7 to 26 fermions held together by anharmonic springs

N identical fermions move in the three-dimensional continuum at zero total momentum, with H = Σpᵢ²/2m + Σv(rᵢⱼ) over all pairs and v(r) = r² + r⁴. Units are ħ = m = 1. They have two spin states. Bound the bottom E of the spectrum when these hold 4 + 3, 9 + 9 or 13 + 13 particles.

Bounds are rounded outwards (lower ones down, upper ones up), with each boson energy in the summary rounded up. Gaps come from the printed numbers.

Pairs. At zero total momentum H is the sum over pairs of ap² + v with a = 2/N (Hall–Post), so an even pair is above that operator's lowest even level, and an odd pair above its lowest odd one. Even pairs outnumber odd ones by at most Σ(column − row) over the Young diagram whose columns are the spin populations.
Stars. H is also half the sum, over each choice of a central particle, of the others moving independently around it in ap² + v with a = 1/(N − 1) (Lévy-Leblond). They must fill its levels by Pauli's rule. Let Fₙ be the sum of the lowest n states; labels such as 1p count the levels within a partial wave. A spin state with n particles then contributes [(N − n)Fₙ + nFₙ₋₁]/2.
Upper bounds come from determinants of oscillator orbitals, the lowest being exp(−r²/2s), filled in the order x, y, z, xx, xy, xz, yy, …. With Q quanta, their internal kinetic energy is (Q + (3/2)(N − 1))/2s, and their potential energy is a sum of Talmi integrals Iₖ, the means of v in the densities r²ᵏ exp(−r²/2s). As v is convex in r², any tangent α + λr² lies below it, and that solvable problem bounds E from the same side (envelope theory).

N = 4 + 3. At a = 2/7 the even and odd levels are at least 2.191 and 3.902. The diagram gives −6, so on average at least 13.5 of the 21 pairs are odd, and E ≥ 7.5 × 2.191 + 13.5 × 3.902 ≥ 69.10. At a = 1/6 the lowest states are at or above 1.597 (1s) and 2.828 (1p ×3), so E ≥ 1.5 F₄ + 4 F₃ + 1.5 F₂ = 1.5 × 10.081 + 4 × 7.253 + 1.5 × 4.425 ≥ 50.77. The determinant has Q = 5 and ⟨H⟩ = 7/s + 6I₀ + (25/2)I₁ + (5/2)I₂. At s = 0.151, I₀, I₁, … ≈ 0.7950, 1.553, 2.493, so ⟨H⟩ ≈ 46.36 + 30.42 and E ≤ 76.78. The tangent at r = 0.882 has α ≈ −0.6052 and λ ≈ 2.556, so E ≥ 21α + 14√(14λ) ≥ 71.03.

N = 9 + 9. At a = 1/9 the even and odd levels are at least 1.263 and 2.226. The diagram gives −63, so at least 108 of the 153 pairs are odd, and E ≥ 45 × 1.263 + 108 × 2.226 ≥ 297.2. At a = 1/17 the lowest states are at or above 0.879 (1s), 1.538 (1p ×3) and 2.243 (1d ×5), so E ≥ 9 F₉ + 9 F₈ = 9 × 16.708 + 9 × 14.465 ≥ 280.5. The determinant has Q = 26 and ⟨H⟩ = 25.75/s + (103/4)I₀ + (171/2)I₁ − (51/4)I₂ + 44I₃ + (21/2)I₄. At s = 0.0994, I₀, I₁, … ≈ 0.4464, 0.8428, 1.318, 1.873, 2.506, so ⟨H⟩ ≈ 259.1 + 175.5 and E ≤ 434.6. The tangent at r = 0.815 has α ≈ −0.44119 and λ ≈ 2.3285, so E ≥ 153α + 51.5√(36λ) ≥ 404.0.

N = 13 + 13. At a = 1/13 the even and odd levels are at least 1.023 and 1.796. The diagram gives −143, so at least 234 of the 325 pairs are odd, and E ≥ 91 × 1.023 + 234 × 1.796 ≥ 513.3. At a = 1/25 the lowest states are at or above 0.707 (1s), 1.233 (1p ×3), 1.792 (1d ×5), 1.851 (2s) and 2.383 (1f ×7), so E ≥ 13 F₁₃ + 13 F₁₂ = 13 × 22.366 + 13 × 19.983 ≥ 550.5. The determinant has Q = 48 and ⟨H⟩ = 42.75/s + ⟨V⟩. At s = 0.0837, ⟨H⟩ ≈ 510.8 + 348.2 and E ≤ 859.0. The tangent at r = 0.795 has α ≈ −0.3995 and λ ≈ 2.264, so E ≥ 325α + 85.5√(52λ) ≥ 797.8.

Summary. The first bound puts every pair in the even level. The gap is between the best lower bound and the upper one, relative to the trial state's kinetic energy.
N | no Pauli rule | parity | stars | envelope | upper bound | gap
4 + 3 | 46.01 | 69.10 | 50.77 | 71.03 | 76.78 | 12% (envelope)
9 + 9 | 193.2 | 297.2 | 280.5 | 404.0 | 434.6 | 12% (envelope)
13 + 13 | 332.4 | 513.3 | 550.5 | 797.8 | 859.0 | 12% (envelope)
Subtracting the energy of a Gaussian state of as many bosons proves that antisymmetry costs at least 71.03 − 46.25 = 24.78 for N = 7, 404.0 − 194.0 = 210.0 for N = 18 and 797.8 − 333.7 = 464.1 for N = 26.